Five neutrons in the 0i13/2 shell with an attraction in J = 4 pairs alone: bounds on the lowest I = 5/2 level

Five neutrons occupy one j = 13/2 orbit, a finite basis of 14 states. In MeV,
H = −n₄,
where n_J counts the pairs of angular momentum J = 0, 2, …, 12. The lowest level thus has as many J = 4 pairs as its quantum numbers permit. Bound E, the lowest of the five levels with total spin I = 5/2.

Bounds are rounded outwards (lower ones down, upper ones up), and the certificate's collected terms down. Gaps and percentages come from the printed numbers.

⟨H⟩ depends only on the mean n_J ≥ 0, so minimizing it under any conditions that every state obeys bounds E from below. There are 5·4/2 = 10 pairs, so E ≥ 10·(−1) = −10. Written as a sum over pairs, I² fixes X = 6 n₂ + 20 n₄ + 42 n₆ + 72 n₈ + 110 n₁₀ + 156 n₁₂ at I(I + 1) + 5·3·j(j + 1) = 35/4 + 2925/4 = 740. These sum rules give −6.03, at n₄ = 205/34 and n₁₂ = 135/34.

The square of the rank-k multipole operator (k = 2, …, 13) can't be negative. Recoupled into pairs, it is G_k = 5 + 2 Σ R_k(J) n_J ≥ 0, with R_k(J) = −14{13/2 13/2 J; 13/2 13/2 k} (a 6j symbol). With v particles unpaired (the seniority), the quasi-spin Casimir gives n₀ = (5 − v)(11 − v)/28. The levels divide into 1 with v = 3 and 4 with v = 5, so n₀ ≤ 4/7.

Of these 13 inequalities the minimum violates three. Each step imposes the violated one that raises the bound most. Bounds come from the unrounded minima.
1. G₆ = 5 + (41990 n₀ − 969 n₂ − 15865 n₄ + 13521 n₆ − 3489 n₈ − 2425 n₁₀ − 10153 n₁₂)/20995 is −1.48 there. Imposing G₆ ≥ 0 gives E ≥ −5.43, at n₀ ≈ 0.528, n₄ ≈ 5.42 and n₁₂ ≈ 4.05. In its place, G₄ (which was −2.3) would give −5.49 and G₁₂ (which was −0.85) would give −5.72.
2. G₄ = 5 + (7956 n₀ + 3519 n₂ − 2263 n₄ − 3006 n₆ + 1494 n₈ + 2349 n₁₀ − 3861 n₁₂)/3978 is −0.958 there. Imposing G₄ ≥ 0 gives E ≥ −5.29, at n₀ ≈ 0.372, n₄ ≈ 5.28, n₁₀ ≈ 0.947 and n₁₂ ≈ 3.40. In its place, G₉ (which was −0.34) would give −5.38.
3. G₉ = 5 − (193154 n₀ − 96577 n₂ + 74727 n₄ − 68471 n₆ + 59179 n₈ + 38051 n₁₀ + 2171 n₁₂)/96577 is −0.28 there. Imposing G₉ ≥ 0 gives E ≥ −5.22, at n₀ ≈ 0.2730, n₄ ≈ 5.214, n₆ ≈ 0.1412, n₁₀ ≈ 1.134 and n₁₂ ≈ 3.238.
Now all 13 hold. For a certificate, subtract the conditions with rounded multipliers, collect terms, and give all 10 pairs the lowest coefficient:
H ≥ H − 0.388 G₆ − 0.132 G₄ − 0.241 G₉ − 0.00563 (X − 740)
≥ 0.3612 − 0.5580 n₀ − 0.3737 n₂ − 0.5579 n₄ − 0.5575 n₆ − 0.2428 n₈ − 0.5575 n₁₀ − 0.5572 n₁₂
≥ 0.3612 − 10·0.5580 ≥ −5.22.
Leaving out one group at a time, the linear program falls to −6.03 without the even-rank G_k and to −5.29 without the odd-rank G_k, and can spare seniority.

Trial states in this sector bound E from above. The one of seniority 3, with n_J ≈ 0.57, 0.44, 1.31, 1.38, 2.98, 1.75, 1.58, gives E ≤ −1.30. One of greatest G₂, with n_J ≈ 0.04, 1.20, 2.32, 0.87, 2.14, 0.86, 2.57, gives E ≤ −2.32. The best I = 5/2 vector in 98 determinants (9 ms), with n_J ≈ 0.02, 0.41, 3.07, 1.30, 0.43, 3.32, 1.45, gives E ≤ −3.07. The best vector's excess of 2.15 MeV over −5.22 comes from the certificate's terms (multiplier times value in the unrounded state), led by 0.388·2.38 for G₆ (43%), 0.241·2.31 for G₉ (26%), 0.132·3.40 for G₄ (21%), 0.3152·0.425 for n₈ (6%) and 0.1843·0.414 for n₂ (4%).

For O of the form a†a†a† (T1) or a†a†a (T2), the three-body terms of O†O + OO† ≥ 0 cancel, which leaves 34 matrix conditions on the n_J, of size ≤ 7. Step 3 violates 18, above all T2 at rank 17/2. That one implies 145 n₀ + 132 n₂ − 67 n₄ + 78 n₆ + 19 n₈ + 42 n₁₀ − 6 n₁₂ ≥ 0, where step 3 has −271, and this cut alone gives −3.91. With all 34, a minimum (uncertified) has n_J ≈ 0.15, 0.38, 3.64, 0.94, 0.03, 2.92, 1.93.
conditions | E ≥ | gap | time
sum rules | −6.03 | 142% | <1 ms
linear program | −5.22 | 103% | <1 ms
+ T1 | −5.08 | 97% | 10 ms
+ T2 | −3.64 | 27% | 40 ms
Gaps to the upper bound are shares of the 2.08 MeV of binding below −0.99, the mean energy of all states. So −3.64 ≤ E ≤ −3.07 MeV, with the lower bound from the T2 row, whose own certificate isn't printed.

Nearby spins have these numbers of levels, two lower bounds and upper bound.
I | levels | linear program | + T1, T2 | E ≤
1/2 | 1 | −5.03 | −3.59 | −1.46
3/2 | 3 | −5.25 | −3.66 | −2.02
5/2 | 5 | −5.22 | −3.64 | −3.07
7/2 | 5 | −5.18 | −3.61 | −2.26
9/2 | 7 | −5.13 | −3.58 | −2.59
11/2 | 7 | −5.07 | −3.53 | −2.33
13/2 | 8 | −4.99 | −3.46 | −2.82
15/2 | 8 | −4.89 | −3.39 | −2.62
The ground state lies at or below −3.07. Run on all 22 possible spins, listed or not, the linear program leaves I ≤ 33/2 for it, the least bound among the rest being −2.96 at I = 35/2. Adding T1 and T2 leaves I ≤ 21/2, the least bound among the rest being −2.97 at I = 23/2.